Barta's bound for the Heisenberg model on a 10-site fragment of the square lattice

For 10 spins 1/2, H = Σ Sᵢ·Sⱼ over 12 bonds: 1–3, 2–3, 3–4, 3–6, 4–5, 4–7, 5–8, 6–7, 6–9, 7–8, 7–10, 9–10. Bound the lowest energy E with total Sᶻ = 1, and the step from E to the lowest energy with Sᶻ = 2.

Bounds are rounded outwards (lower ones down, upper ones up) unless marked “about”. Errors and the step's range come from the printed bounds.

Rotating the sublattice {3,5,7,9} by π about z (Marshall) makes every exchange element −1/2, so E ≥ min Hψ/ψ for any ψ > 0 on the 210 configurations with 4 spins down. By Lieb–Mattis the ground state has spin (6 − 4)/2 = 1, so E is its energy. If a counts antiparallel bonds, ψ = 1 has Hψ/ψ = 3 − a. As a is at most 12 and averages 12×2×4×6/(10×9) = 32/5, −9 ≤ E ≤ −3.400.

Take ψ = tᵃ with t = 1.31. Exchanging an antiparallel bond's spins adds −½t^(the change in a) to the diagonal energy. The worst configuration at each a:
a | configurations | down spins of the worst | Hψ/ψ
12 | 1 | {3,5,7,9} | −3 − ½(2t⁻² + 4t⁻³ + 2t⁻⁴ + 4t⁻⁵) ≥ −5.331
10 | 3 | {3,7,8,9} | −2 − ½(t² + t⁻¹ + 2t⁻² + 5t⁻³ + t⁻⁵) ≥ −5.065
9 | 16 | {3,4,8,9} | −1.5 − ½(t + 2 + 5t⁻¹ + t⁻²) ≥ −5.355
8 | 26 | {3,7,8,10} | −1 − ½(2t² + 2t + 4t⁻³) ≥ −4.916
7 | 48 | {3,4,5,9} | −0.5 − ½(t⁵ + t² + 1 + 4t⁻¹) ≥ −5.314
6 | 59 | {3,4,6,7} | −½(2t³ + 2t² + 2t) ≥ −5.275
5 | 36 | {1,7,8,10} | 0.5 − ½(3t³ + 2t²) ≥ −4.589
4 | 17 | {1,3,4,5} | 1 − ½(t⁵ + t³ + t² + t) ≥ −3.567
3 | 4 | {4,5,7,8} | 1.5 − ½(t⁵ + t³ + t²) ≥ −2.412
So E ≥ −5.355. Raising t worsens the row a = 7, and lowering it a = 9. Numerically, those values of a hold 13% and 22% of the true state's weight.

For comparison, H is the sum of the stars of 2 and 4 bonds around {3,5,7,9}, with the minima −(2 + 2)/4 and −(4 + 2)/4, so E ≥ −2×1 − 2×1.5 = −5.

The eigenvector certifies −4.72114 ≤ E ≤ −4.72113. Barta's and Rayleigh's bounds, each optimized, with parameters counted after symmetry and errors relative to that upper end:
  tᵃ (1 parameter): −5.349 (13%) and −4.376 (7.3%)
  a factor per bond and site (11 parameters): −4.926 (4.3%) and −4.638 (1.8%)
  + pairs at distance 2 (20 parameters): −4.832 (2.3%) and −4.704 (0.36%)
  + all pairs (21 parameters): −4.820 (2.1%) and −4.708 (0.28%)
Rayleigh's best t is about 1.483, and at its unrounded value Barta's bound is about −7.0.

With 3 spins down, such functions give [−3.838, −3.7122]. So by them alone the step lies between −3.838 + 4.708 = 0.87 and −3.7122 + 4.82 = 1.1078. That sector's eigenvector certifies [−3.71919, −3.71918], and the two eigenvectors narrow the difference to [1.00194, 1.00196].